Certifying the spin gap of an open sawtooth chain of 5 triangles in the attractive Hubbard model

The 11 sites have one orbital each, and the 15 bonds are 1–2–3–4–5–6, 1–7, 2–7, 2–8, 3–8, 3–9, 4–9, 4–10, 5–10, 5–11 and 6–11. The Hamiltonian is H = −t Σ hᵢⱼ + U Σ nᵢ↑nᵢ↓, where hᵢⱼ = Σσ (c†ᵢσ cⱼσ + h.c.) hops along a bond. Here t = 1 and U = −4, so energies are in units of t.

For 12 electrons in this finite lattice model, E(S) is the lowest energy with total spin S. Which spin lies lowest, and by how much?

Bounds are rounded outwards (lower ones down, upper ones up). Gaps and percentages come from the rounded numbers.

The one-electron levels are −3.027, −2.446, −1.631, −0.797, −0.201, 1 (twice), 1.265, 1.370, 1.594 and 1.872, so 12 free electrons leave an open shell, with two in the two orbitals at 1. That level is spanned by |1⟩ − |7⟩ and |6⟩ − |11⟩, which share no site. Lieb's theorem for attraction gives a singlet ground state, but not the size of the gap. The table has the first four of the six possible spins.

S | multiplets | free electrons | E(S) ≤ (Lanczos vector)
0 | 60,984 | −14.20 | −31.316
1 | 98,010 | −14.20 | −29.148
2 | 45,375 | −12.74 | −25.920
3 | 8,470 | −10.57 | −20.948

The trial states suggest Δ = E(1) − E(0) ≈ 2.168, but a positive lower bound on Δ needs a lower bound on E(1) above −31.316. We minimize ⟨H⟩ over moments for which ⟨A†B⟩ is a positive semidefinite matrix, and verify the dual solution in interval arithmetic. The sector enters as ⟨A†Z⟩ = 0 for Z = Σnᵢ − 12 and the total Sᶻ − S and S⁺, which annihilate a multiplet's top state. Moments are averaged over the eight permutations of the sites that preserve H. Rung 0 draws A and B from 1, cᵢσ, nᵢ, nᵢ↑nᵢ↓, cᵢ↑cᵢ↓ and the spins Sᵢ, and each later rung adds a family, all together with adjoints, spin-rotated images and i ↔ j.

rung | added | moments | seconds | E(0) ≥ | E(1) ≥ | Δ ≥ | Δ ≤
0 | – | 152 and 273 | 0.2 | −38.203 | −34.203 | −2.887 | 9.055
1 | nᵢ↓cᵢ↑ on the 11 sites | 210 and 389 | 0.2 | −32.569 | −30.561 | 0.755 | 3.421
2 | c†ⱼ↓cᵢ↑cᵢ↓ on the 15 bonds | 505 and 977 | 1.1 | −32.204 | −30.223 | 1.093 | 3.056
3 | nᵢcⱼ↑ on the 15 bonds | 970 and 1899 | 4.8 | −31.540 | −29.645 | 1.671 | 2.392
4 | c†ᵢσ cⱼσ′ and cᵢσ cⱼσ′ on the 15 bonds | 1270 and 2708 | 13 | −31.534 | −29.618 | 1.698 | 2.386
5 | c†ₖ↓cᵢ↑cᵢ↓ on the 16 pairs i, k two bonds apart | 1892 and 3952 | 32 | −31.477 | −29.574 | 1.742 | 2.329

Rung 1 is the first to prove Δ > 0, and the last bracket is 27% as wide as the expected gap. For the other spins, rung 0 without the condition on S⁺ gives E(S) ≥ −28.737 for all S ≥ 2. So the ground state is a singlet, and these bounds put every other spin at least 1.742 higher. The differences of each rung's two lower bounds, 2.008, 1.981, 1.895, 1.916 and 1.903 from rung 1 on, are only estimates. At rung 3, a rotation-invariant mixture with only ⟨S²⟩ ≥ 2 has 970 moments and gives E(1) ≥ −31.540, a loss of 1.895. Keeping Sᶻ = 1 but dropping the condition on S⁺ gives −29.645, with no loss at these digits.

Some uncertified moments at rung 5, beside the symmetry-averaged trial states', are:

moment | S = 0, optimum | S = 0, trial | S = 1, optimum | S = 1, trial
⟨Sᶻ₁⟩ | 0.000 | 0.000 | 0.098 | 0.109
⟨Sᶻ₂⟩ | 0.000 | 0.000 | 0.085 | 0.066
⟨Sᶻ₃⟩ | 0.000 | 0.000 | 0.089 | 0.092
⟨Sᶻ₈⟩ | 0.000 | 0.000 | 0.086 | 0.079
⟨Sᶻ₉⟩ | 0.000 | 0.000 | 0.089 | 0.091
⟨h₁₂⟩ | 0.742 | 0.734 | 0.803 | 0.826
⟨h₁₇⟩ | 0.710 | 0.636 | 0.849 | 0.957
⟨h₂₃⟩ | 0.691 | 0.659 | 0.767 | 0.765
⟨h₂₈⟩ | 0.912 | 0.969 | 0.801 | 0.818
⟨h₃₄⟩ | 0.679 | 0.640 | 0.800 | 0.856
⟨h₃₈⟩ | 0.899 | 0.947 | 0.793 | 0.778
⟨h₃₉⟩ | 0.896 | 0.939 | 0.739 | 0.654
electrons per orbital at 1.000 | 0.901 | 1.003 | 0.684 | 0.590
electrons per orbital at 1.265 | 0.397 | 0.295 | 0.739 | 0.939
electrons per orbital at 1.370 | 0.315 | 0.259 | 0.388 | 0.302
electrons per orbital at 1.594 | 0.200 | 0.181 | 0.192 | 0.152

For other values of U the first rungs give these lower bounds on Δ.

U | E(0) ≤ | E(1) ≤ | difference | rung 1 | rung 2 | rung 3
−8 | −52.299 | −47.366 | 4.933 | 2.931 | 3.457 | 4.123
−2 | −22.144 | −21.079 | 1.065 | 0.441 | 0.589 | 0.911
1 | −11.205 | −11.205 | 0.000 | −0.174 | −0.128 | −0.038
2 | −8.508 | −8.508 | 0.000 | −0.647 | −0.523 | −0.209
4 | −4.010 | −4.011 | −0.001 | −1.679 | −1.504 | −0.745
8 | 2.312 | 2.303 | −0.009 | −2.493 | −2.351 | −1.179
16 | 11.660 | 11.645 | −0.015 | −2.676 | −2.583 | −0.968